LiH₃⁵⁺ as a regular tetrahedron: a lower bound from the local energy, built term by term

An electron moves around these fixed nuclei, with positions (x, y, z) in bohr:
  1: charge 3 at (0.033, 0, 0.024)
  2: charge 1 at (−0.217, 0.25, −0.33)
  3: charge 1 at (−0.217, −0.25, −0.33)
  4: charge 1 at (−0.467, 0, 0.024)
E is the ground-state energy. In atomic units, without the constant repulsion between the nuclei, H = −∇²/2 + V, where V is the sum over the nuclei of −(charge)/(distance from the nucleus). Write Δ for ∇².
A variational calculation with many Gaussians gives E ≈ −10.413 (computed). The task is to prove a lower bound without a basis set.

Terms that are alike share a coefficient, and are written as sums:
  Σ is over all the nuclei
  Σ_A is over nucleus 1
  Σ_B is over nuclei 2, 3 and 4
  Σ_K is over the pairs (1, 2), (1, 3) and (1, 4), 0.50 apart
  Σ_L is over the pairs (2, 3), (2, 4) and (3, 4), 0.50 apart
  Σ_T is over the triples (1, 2, 3), (1, 2, 4) and (1, 3, 4)
  Σ_U is over the triple (2, 3, 4)
Inside a sum, a, b and d are the electron's distances from the first, second and third nucleus. So |∇a| = 1 and Δa = 2/a, and c = ∇a·∇b is the cosine of the angle between the directions to the two nuclei. Also r² = x² + y² + z².

The local energy of φ = exp(−S) is
  W = Hφ/φ = V + ΔS/2 − |∇S|²/2.
For any state ψ, integration by parts gives ⟨ψ|H − W|ψ⟩ = ∫|∇ψ − ψ∇φ/φ|²/2 ≥ 0, so E ≥ inf W (Barta's inequality). Here S must be finite inside the region. It may have cusps, but no kink across a surface, which would add a delta function to W. W is concave in the coefficients of S, so optimizing them is a convex problem with one constraint for each configuration, and only a few constraints are active. Adding a multiple of f to S changes W at the rate Δf/2 − ∇S·∇f. It can raise the best bound by at most its coefficient times the sum of these rates, weighted by the active constraints' Lagrange multipliers. Limits are for ε → 0⁺. Where W diverges, the constraint is that its leading coefficient is not negative, and the rates are those of that coefficient. The rates use the printed coefficients. Multipliers and optimized values are only computed. The multipliers add up to 1, apart from those where W diverges, and negligible ones are left out. “Proved” means that W ≥ the bound was verified for all configurations by interval arithmetic on boxes, with 1/r as a coordinate far away, and with each pole bounded through its coefficient. Proved bounds are rounded down, and the gaps and their percentages come from the bounds and E as printed.

Start with S = α Σ_A(a) + β Σ_B(a), a product of orbitals on all the nuclei. W's poles at the nuclei must not be negative, so α ≥ 3 and β ≥ 1. But far away all the ∇a are parallel, so |∇S|² tends to at least 36, and the best bound is only −18. S needs each cusp only near its own nucleus.

Each new term comes from a scan of simple ones, with additive constants sized from the variational calculation. Every candidate in turn is added, with all the coefficients roughly optimized, and one is picked by how close its bound comes to the computed E, with a penalty for a long formula. The other candidates shown are sampled afterwards, favouring those that gain, but leaving out any that beat it or nearly tie. Pairs of the candidates shown are tried too, though some may be skipped. A pair is kept only if it looks clearly better than those tried that include the term picked and have no tiny coefficient. The search also tries dropping a term that it added earlier, or changing any additive constant in it. These tries are reported only when they are adopted.

Round 1. About 140 candidates are tried for a term γf, including these:
  f = ln(Σ(exp(−3a))), for which, with m for the sum, ∇m = Σ((−3 exp(−3a))∇a), Δm = Σ((9 − 6/a) exp(−3a)) and Δf = Δm/m − |∇m|²/m².
  f = ln(5 Σ_A(exp(−1.5a)) + Σ_B(exp(−1.5a))).
  f = √(0.05 + r²), Δf = 3/√(0.05 + r²) − r²/((0.05 + r²)√(0.05 + r²)).
  f = Σ_K((a − b)⁴), Δf = Σ_K(8(a − b)³/a − 8(a − b)³/b + 24(1 − c)(a − b)²).
With all the coefficients optimized again:
  f | best γ | bound
  ln(Σ(exp(−3a))) | −0.74 | −11.32
  ln(5 Σ_A(exp(−1.5a)) + Σ_B(exp(−1.5a))) | −3.1 | −10.68
  √(0.05 + r²) | −0.49 | −16.24
  Σ_K((a − b)⁴) | −0.76 | −11.74
Keep ln(5 Σ_A(exp(−1.5a)) + Σ_B(exp(−1.5a))), so that S = α Σ_A(a) + β Σ_B(a) + γ ln(5 Σ_A(exp(−1.5a)) + Σ_B(exp(−1.5a))).
With γ = −3.05, β = −0.02 and α = −0.44, E ≥ −10.69 is proved, which leaves a gap of 0.28 to the computed E.
At the optimum, the active constraints are:
  (1) (−0.06, 0.23, 0.12), 0.27 from nucleus 1: multiplier 0.82
  (2) (−0.58, 0, 0.08), 0.13 from nucleus 4: multiplier 0.18

Round 2. About 130 candidates are tried for a term δf, including these:
  f = Σ_A(a²/(1 + a)), Δf = Σ_A(6/(1 + a) − 6a/(1 + a)² + 2a²/(1 + a)³).
  f = ln(Σ(1/(1 + a²))), for which, with m for the sum, ∇m = Σ((−2a/(1 + a²)²)∇a), Δm = Σ(8a²/(1 + a²)³ − 6/(1 + a²)²) and Δf = Δm/m − |∇m|²/m².
  f = ln(0.03 Σ_A(exp(−2.5a)) + Σ_B(exp(−2.5a))).
  f = Σ_K(1/(a² + b²)), Δf = Σ_K(−12/(a² + b²)² + 8a²/(a² + b²)³ + 8b²/(a² + b²)³ + 16abc/(a² + b²)³).
With all the coefficients optimized again:
  f | rates at (1), (2) | weighted sum | best δ | bound
  Σ_A(a²/(1 + a)) | 0.68, −1.0 | 0.38 | 0.36 | −10.581
  ln(Σ(1/(1 + a²))) | −0.44, 0.23 | −0.32 | −0.60 | −10.536
  ln(0.03 Σ_A(exp(−2.5a)) + Σ_B(exp(−2.5a))) | 0.57, −4.8 | −0.40 | −0.026 | −10.669
  Σ_K(1/(a² + b²)) | 61, 64 | 62 | 0.00084 | −10.634
Keep ln(Σ(1/(1 + a²))), so that S = α Σ_A(a) + β Σ_B(a) + γ ln(5 Σ_A(exp(−1.5a)) + Σ_B(exp(−1.5a))) + δ ln(Σ(1/(1 + a²))).
With δ = −0.6, γ = −3.32, β = −0.154 and α = −0.83, E ≥ −10.541 is proved, which leaves a gap of 0.13.
At the optimum, the active constraints are:
  (1) (0.1, 0.19, 0.2), 0.27 from nucleus 1: multiplier 0.54
  (2) (−0.21, 0, −0.15), 0.30 from nucleus 1: multiplier 0.26
  (3) (0.09, 0.35, 0.31), 0.46 from nucleus 1: multiplier 0.17
  (4) (−0.49, 0, 0.05), 0.035 from nucleus 4: multiplier 0.03

Round 3. About 120 candidates are tried for a term ηf, including these:
  f = Σ_K(1/(a² + b²)).
  f = ln(0.1 Σ_A(exp(−6a)) + Σ_B(exp(−6a))).
  f = Σ_A(ln(1 + a)), Δf = Σ_A(2/(a(1 + a)) − 1/(1 + a)²).
  f = Σ_A(ln(0.1 + a)), Δf = Σ_A(2/(a(0.1 + a)) − 1/(0.1 + a)²).
With all the coefficients optimized again:
  f | rates at (1), (2), (3), (4) | weighted sum | best η | bound
  Σ_K(1/(a² + b²)) | 71, −240, 45, 70 | −14 | −0.00021 | −10.535
  ln(0.1 Σ_A(exp(−6a)) + Σ_B(exp(−6a))) | 11, −6.5, 14, −140 | 2.4 | 0.011 | −10.523
  Σ_A(ln(1 + a)) | −0.39, 0.89, −1.4, −1.1 | −0.25 | −0.30 | −10.489
  Σ_A(ln(0.1 + a)) | −4.0, 0.73, −4.8, −3.5 | −2.9 | −0.0082 | −10.516
Keep Σ_A(ln(1 + a)), so that S = α Σ_A(a) + β Σ_B(a) + γ ln(5 Σ_A(exp(−1.5a)) + Σ_B(exp(−1.5a))) + δ ln(Σ(1/(1 + a²))) + η Σ_A(ln(1 + a)).
With η = −0.3, δ = −0.41, γ = −3.31, β = −0.122 and α = −0.547, E ≥ −10.493 is proved, which leaves a gap of 0.080.
At the optimum, the active constraints are:
  (1) (−0.19, 0.59, 0.28), 0.68 from nucleus 1: multiplier 0.25
  (2) (−0.2, 0, −0.14), 0.28 from nucleus 1: multiplier 0.24
  (3) (0.02, 0.17, 0.13), 0.20 from nucleus 1: multiplier 0.22
  (4) (−0.61, 0, 0.12), 0.17 from nucleus 4: multiplier 0.22
  (5) (0.12, 0, 0.08), 0.10 from nucleus 1: multiplier 0.07

Round 4. About 100 candidates are tried for a term ζf, including these:
  f = ln(Σ(a)), for which, with m for the sum, ∇m = Σ((1)∇a), Δm = Σ(2/a) and Δf = Δm/m − |∇m|²/m².
  f = Σ_U(ln(a + b + d)).
  f = ln(0.2 + r²), Δf = 6/(0.2 + r²) − 4r²/(0.2 + r²)².
  f = Σ_T(ln(a² + b² + d²)).
  f = Σ_L(ln(0.05 + (a − b)²)), Δf = Σ_L(4(a − b)/(a(0.05 + (a − b)²)) − 4(a − b)/(b(0.05 + (a − b)²)) + 4(1 − c)/(0.05 + (a − b)²) + 8(a − b)²(c − 1)/(0.05 + (a − b)²)²).
  f = Σ_U(abd/(a + b + d)²).
With all the coefficients optimized again:
  f | rates at (1), (2), (3), (4), (5) | weighted sum | best ζ | bound
  ln(Σ(a)) | −3.7, 11, −1.6, −3.3, −1.6 | 0.53 | 0.020 | −10.483
  Σ_U(ln(a + b + d)) | −3.49, 11.6, −2.14, −2.89, −4.02 | 0.52 | 0.011 | −10.485
  ln(0.2 + r²) | −5.7, 6.4, 4.4, −5.2, 7.6 | 0.47 | no gain (meaning under about 1% of what is left to gain)
  Σ_T(ln(a² + b² + d²)) | −22, 89, −6.9, −20, −16 | 8.8 | 0.0029 | −10.475
  Σ_L(ln(0.05 + (a − b)²)) | 1.0, 150, 9.4, −14, 43 | 38 | 0.00085 | −10.473
  Σ_U(abd/(a + b + d)²) | −0.27, −0.017, −0.11, 0.13, −0.26 | −0.085 | −0.11 | −10.484
Keep Σ_L(ln(0.05 + (a − b)²)), so that S = α Σ_A(a) + β Σ_B(a) + γ ln(5 Σ_A(exp(−1.5a)) + Σ_B(exp(−1.5a))) + δ ln(Σ(1/(1 + a²))) + η Σ_A(ln(1 + a)) + ζ Σ_L(ln(0.05 + (a − b)²)).
With ζ = 0.0008, η = −0.3, δ = −0.47, γ = −3.34, β = −0.142 and α = −0.594, E ≥ −10.475 is proved, which leaves a gap of 0.062.
At the optimum, the active constraints are:
  (1) (−0.07, 0.17, 0.08), 0.21 from nucleus 1: multiplier 0.516
  (2) (−0.35, 0.6, 0.38), 0.71 from nucleus 4: multiplier 0.27
  (3) (−0.56, 0, 0.09), 0.11 from nucleus 4: multiplier 0.17
  (4) (−0.22, 0.08, −0.04), 0.27 from nuclei 1 and 4: multiplier 0.04
  (5) (0.08, 0, 0.06), 0.059 from nucleus 1: multiplier 0.004

Round 5. About 90 candidates are tried for a term κf, including these:
  f = ln(0.03 Σ_A(exp(−3a)) + Σ_B(exp(−3a))).
  f = ln(0.03 Σ_A(exp(−2.5a)) + Σ_B(exp(−2.5a))).
  f = Σ_L((a − b)²), Δf = Σ_L(12 − 4a/b − 4b/a − 4c).
  f = Σ_K(ln(0.5 + (a − b)²)), Δf = Σ_K(4(a − b)/(a(0.5 + (a − b)²)) − 4(a − b)/(b(0.5 + (a − b)²)) + 4(1 − c)/(0.5 + (a − b)²) + 8(a − b)²(c − 1)/(0.5 + (a − b)²)²).
With all the coefficients optimized again:
  f | rates at (1), (2), (3), (4), (5) | weighted sum | best κ | bound
  ln(0.03 Σ_A(exp(−3a)) + Σ_B(exp(−3a))) | −1.6, 7.5, −8.5, −7.6, 3.8 | −0.53 | −0.022 | −10.466
  ln(0.03 Σ_A(exp(−2.5a)) + Σ_B(exp(−2.5a))) | −1.5, 6.3, −6.2, −6.7, 3.3 | −0.38 | −0.031 | −10.466
  Σ_L((a − b)²) | 1.2, −0.54, −11, 4.4, 2.5 | −1.2 | −0.011 | −10.466
  Σ_K(ln(0.5 + (a − b)²)) | 3.0, 1.2, −6.3, 15, −57 | 1.2 | 0.015 | −10.461
Keep Σ_K(ln(0.5 + (a − b)²)), so that S = α Σ_A(a) + β Σ_B(a) + γ ln(5 Σ_A(exp(−1.5a)) + Σ_B(exp(−1.5a))) + δ ln(Σ(1/(1 + a²))) + η Σ_A(ln(1 + a)) + ζ Σ_L(ln(0.05 + (a − b)²)) + κ Σ_K(ln(0.5 + (a − b)²)).
With κ = 0.015, ζ = 0.001, η = −0.3, δ = −0.44, γ = −3.53, β = −0.18 and α = −0.742, E ≥ −10.463 is proved, which leaves a gap of 0.050.

So far, S = −0.742 Σ_A(a) − 0.18 Σ_B(a) − 3.53 ln(5 Σ_A(exp(−1.5a)) + Σ_B(exp(−1.5a))) − 0.44 ln(Σ(1/(1 + a²))) − 0.3 Σ_A(ln(1 + a)) + 0.001 Σ_L(ln(0.05 + (a − b)²)) + 0.015 Σ_K(ln(0.5 + (a − b)²))
gives E ≥ −10.463. The gap is 0.48% of the binding energy, −E.

The search went further. Those steps are left out, as each gained little or was not proved, but they did lead to a better bound. The best one proved is E ≥ −10.457, which leaves a gap of 0.044, and comes from
  S = −0.733 Σ_A(a) − 0.178 Σ_B(a) − 3.52 ln(5 Σ_A(exp(−1.5a)) + Σ_B(exp(−1.5a))) − 0.445 ln(Σ(1/(1 + a²))) − 0.32 Σ_A(ln(1 + a)) + 0.0009 Σ_L(ln(0.05 + (a − b)²)) + 0.014 Σ_K(ln(0.5 + (a − b)²)) − 0.0016/(0.2 + r²).